Shooting with a truncated series for a quadratic-plus-quartic potential in three dimensions

(a) A particle in three dimensions has H = −∇² + V with V = r⁴/2 + r²/4 (ħ²/2m = 1). E₀ is its lowest energy. Enclose E₀ with a few terms of a Taylor series.
(b) As in (a), with V = r⁴/2 + r².

(a) The ground state has no node, so work among radial states. Here ∇²ψ = ψ″ + 2ψ′/r, with weight r².

Solve (H − E)Pφ = 0 by a series P = Σcₙrⁿ with c₀ = 1, and cut it off, leaving (H − E)Pφ = Rφ. If P > 0 and R ≥ 0, Barta's inequality gives E₀ ≥ E. If R ≤ 0 up to a first zero of P, then Pφ cut off there is a trial state, and E₀ ≤ E.

With E = 3 and φ = e^(−r²/2), n(n + 1)cₙ = (2n − 4)cₙ₋₂ − (3/4)cₙ₋₄ + (1/2)cₙ₋₆. So c₂ = 0/6 = 0, c₄ = (−3/4)/20 = −3/80 and c₆ = (−3/10 + 1/2)/42 = 1/210. Stopping there,
  P = r⁶/210 − 3r⁴/80 + 1 = (1/210)r²(r² − 7)² + (7/240)(r² − 4)² + 8/15 > 0
  R = r¹⁰/420 − 5r⁸/224 + 191r⁶/2240 = (1/420)r⁶(r² − 75/16)² + 1181r⁶/35840 ≥ 0
so E₀ ≥ 3.

With E = 7/2 and φ = e^(−3r²/4), n(n + 1)cₙ = (3n − 5)cₙ₋₂ − 2cₙ₋₄ + (1/2)cₙ₋₆. So c₂ = 1/6 and c₄ = (7/6 − 2)/20 = −1/24. Stopping there,
  P(4) = 1 + 8/3 − 32/3 < 0
  −R = r⁸/48 − r⁶/6 + 3r⁴/8 = (1/48)r⁴(r² − 4)² + r⁴/24 ≥ 0 up to r = 4
so E₀ ≤ 7/2 = 3.5.

So 3.00 ≤ E₀ ≤ 3.50, a gap of 15% of the zero-point energy. Numerically (uncertified) E₀ ≈ 3.293. On the same scale the lower bound misses it by 8.9%, and the upper by 6.3%.

(b) With E = 19/5 and φ = e^(−r²), n(n + 1)cₙ = (4n − 29/5)cₙ₋₂ − 3cₙ₋₄ + (1/2)cₙ₋₆. So c₂ = (11/5)/6 = 11/30 and c₄ = (187/50 − 3)/20 = 37/1000. Stopping there,
  P = 37r⁴/1000 + 11r²/30 + 1 > 0
  R = 37r⁸/2000 + 217r⁶/3000 + 367r⁴/5000 ≥ 0
so E₀ ≥ 19/5 = 3.8.

With E = 17/4 and φ = e^(−3r²/4), n(n + 1)cₙ = (3n − 23/4)cₙ₋₂ − (5/4)cₙ₋₄ + (1/2)cₙ₋₆. So c₂ = (1/4)/6 = 1/24 and c₄ = (25/96 − 5/4)/20 = −19/384. Stopping there,
  P(3) = 1 + 3/8 − 513/128 < 0
  −R = 19r⁸/768 − 127r⁶/1536 + 81r⁴/512 = (19/768)r⁴(r² − 127/76)² + 20807r⁴/233472 ≥ 0 up to r = 3
so E₀ ≤ 17/4 = 4.25.

So 3.80 ≤ E₀ ≤ 4.25, a gap of 11% of the zero-point energy. Numerically (uncertified) E₀ ≈ 4.052. On the same scale the lower bound misses it by 6.2%, and the upper by 4.9%.